A moment bootstrap for the t–J model on the pyrochlore lattice at n = 3/4

Spin-½ electrons move on an infinite three-dimensional lattice with sites A, B, C and D in each cell, and the operators c are projected so that no site is doubly occupied. Each cell's bonds, with the far end's cell offset in brackets, are A–B, A–C, A–D, B–C, B–D, C–D, B–A(1,0,0), C–A(0,1,0), D–A(0,0,1), B–D(1,0,−1), B–C(1,−1,0), C–D(0,1,−1). Each site has six bonds.

  H = Σ_bonds [−t T_ij + J(S_i·S_j − (1/4) n_i n_j)],

with T_ij = Σ_σ (c†_iσ c_jσ + h.c.), n_i = n_i↑ + n_i↓ and S_i the spin at i. Here t = 1 and J = 2. There are n = 3/4 electrons per site, or 3 per cell, and e is the ground-state energy per site. Which families of operators raise the lower bound on e most?

Bounds on e are rounded outwards (lower ones down, upper ones up), and a tiny safety margin can shift even round values. Gaps and percentages come from the rounded bounds.

For any operators O_a, the matrix ⟨O_a† O_b⟩ is positive semidefinite. The expectation values (moments) of a ground state averaged over the symmetries of H obey this. So the least energy of all symmetric moments that do, and that have the given density, is a lower bound, which a sum of squares certifies. Sites are named by position, so B100 is site B of cell (1,0,0). The equation of motion
  [c↑(A111), H] = −[c↑(B011) + c↑(C101) + c↑(D110) + c↑(B111) + c↑(C111) + c↑(D111)] − 0.5 [n(B011) + n(C101) + n(D110) + n(B111) + n(C111) + n(D111)] c↑(A111) + ([S(B011) + S(C101) + S(D110) + S(B111) + S(C111) + S(D111)]·σ c(A111))↑ + 0.5 n(A111) [c↑(B011) + c↑(C101) + c↑(D110) + c↑(B111) + c↑(C111) + c↑(D111)] − (S(A111)·σ [c(B011) + c(C101) + c(D110) + c(B111) + c(C111) + c(D111)])↑
suggests which O to try, with σ the Pauli matrices.

Positive density matrices on single bonds, kept throughout, give e ≥ −4.5001. At that optimum the amplitudes g = ⟨c†_i↑ c_j↑⟩ around a site have Σg² = 6 × 0.019² ≈ 0.002, within Pauli's limit ⟨n↑⟩(1 − ⟨n↑⟩) = 0.375 × 0.625 ≈ 0.234. Operators are taken from windows: those of radius 0 to 3, counted in bonds, around the sites A000 B000 hold 2, 10, 34 and 90 sites. Taking as O every c_i and c†_i in the largest window gains nothing at this precision. That optimum has Σg² = 6 × 0.004² ≈ 0.0001. The site is empty, spin up or spin down with probabilities 0.250, 0.375 and 0.375, and Cauchy–Schwarz limits Σg² to 0.250 × 0.375 ≈ 0.094.

Upper bounds come from trial states. Uncorrelated sites, filled at random, have energy −0.84375. A Fermi sea with one fixed spin direction on each site in a doubled cell (a net spin of 0.02 per site, densities that differ by up to 0.55 on equivalent sites) gives e ≤ −1.5841. Separate rods holding 17/24 of the bonds, in matrix-product states of bond dimension 120, give e ≤ −2.0910. A gap is the distance from a lower bound to −2.0910, relative to the energy −0.84375 + 2.0910 ≈ 1.2473 gained over the uncorrelated sites.

Each round now tries every remaining family and keeps the best. One-site operators fill the window of radius 2, and the others that of radius 1, which has 18 bonds. Here a pair i, j is a bond; l is two bonds from i; ñ_i = n_i − 2/3. Adjoints and all spin components are included. The 5-site ρ is the density matrix of the sites A000 B000 C000 D000 A001. A ground state also has ⟨[H, O]⟩ = 0, which is tried for number-conserving O of low degree whose equation needs no new moments. Each entry is the rise of the rounded lower bound, in percent of the distance 2.4091 from −4.5001 to the upper bound, and 0 stands for anything under 0.05.
family | new moments at first | round 1 | round 2 | round 3 | round 4
{n_i, S_i, c†_i c_j} | 179 | 72.0 | 1.3 | 0 | 0.1
c_i c_j | 39 | 0 | 0 | 0 | 0
ñ_i c_j | 179 | 0 | 2.2 | kept | kept
S_i c_j | 236 | 78.1 | kept | kept | kept
S_i S_j | 55 | 40.7 | 0 | 0 | 0
ñ_i ñ_j | 23 | 0 | 0 | 0 | 0
S_i c_l | 389 | 41.7 | 0.7 | 0.6 | kept
S_i S_l | 71 | 0 | 0 | 0 | 0
5-site ρ | 275 | 73.0 | 1.4 | 0.2 | 0.2
⟨[H, O]⟩ = 0 | 0 | no equations | no equations | 0 | 0
Once S_i c_j is in, the gain from ñ_i c_j grows from 0% to 2.2%. Most of what 5-site ρ offered in round 1 is also supplied by S_i c_j. Most of what {n_i, S_i, c†_i c_j} offered in round 1 is also supplied by S_i c_j.

In the ladder each row adds to those above it. The last columns are some uncertified means at one optimum. Sums and limits use their unrounded values.
added | moments | largest matrix | seconds for this solve alone | lower bound | gap | T_ij | S_i·S_j | n_i n_j | Σg² | its Cauchy–Schwarz limit
bonds only | 4 | 2 | <0.1 | −4.5001 | 193% | 0.075 | −0.535 | 0.713 | 0.002 | 0.094
c_i | 54 | 90 | 0.1 | −4.5001 | 193% | 0.017 | −0.556 | 0.742 | 0.0001 | 0.094
S_i c_j | 290 | 126 | 0.7 | −2.6178 | 42% | 0.305 | −0.136 | 0.590 | 0.035 | 0.094
ñ_i c_j | 561 | 162 | 2 | −2.5644 | 38% | 0.300 | −0.135 | 0.569 | 0.034 | 0.094
S_i c_l | 1179 | 198 | 7 | −2.5489 | 37% | 0.297 | −0.133 | 0.574 | 0.033 | 0.094
5-site ρ | 1362 | 198 | 9 | −2.5439 | 36% | 0.297 | −0.133 | 0.568 | 0.033 | 0.094
all the others at once | 1898 | 198 | 9 | −2.5361 | 36% | 0.299 | −0.132 | 0.567 | 0.033 | 0.094
A spin with six neighbours has Σ_j S_i·S_j ≥ −2. In the row 'c_i', a site holds a spin with probability 0.750, which allows −1.500, yet the sum is −3.337. The later rows respect this to 0.01.

From the bound −2.5439 after round 4, leaving out S_i c_j costs 0.1721; c_i costs 0.0958; ñ_i c_j costs 0.0262; S_i c_l costs 0.0158; 5-site ρ costs 0.0050.

The gap 0.4451 of the best bound splits among the terms of H by the difference of their uncertified means:
term | coefficient per site | mean in the bound | in the best trial state | part of the gap
T_ij | −3 | 0.2988 | 0.2243 | 0.224
S_i·S_j | 6 | −0.1316 | −0.0983 | 0.200
n_i n_j | −1.5 | 0.5667 | 0.5524 | 0.021

Result: −2.5361 ≤ e ≤ −2.0910, a gap of 36%. The best mean-field energy found, −1.5841, is too high by 0.5069 to 0.9520.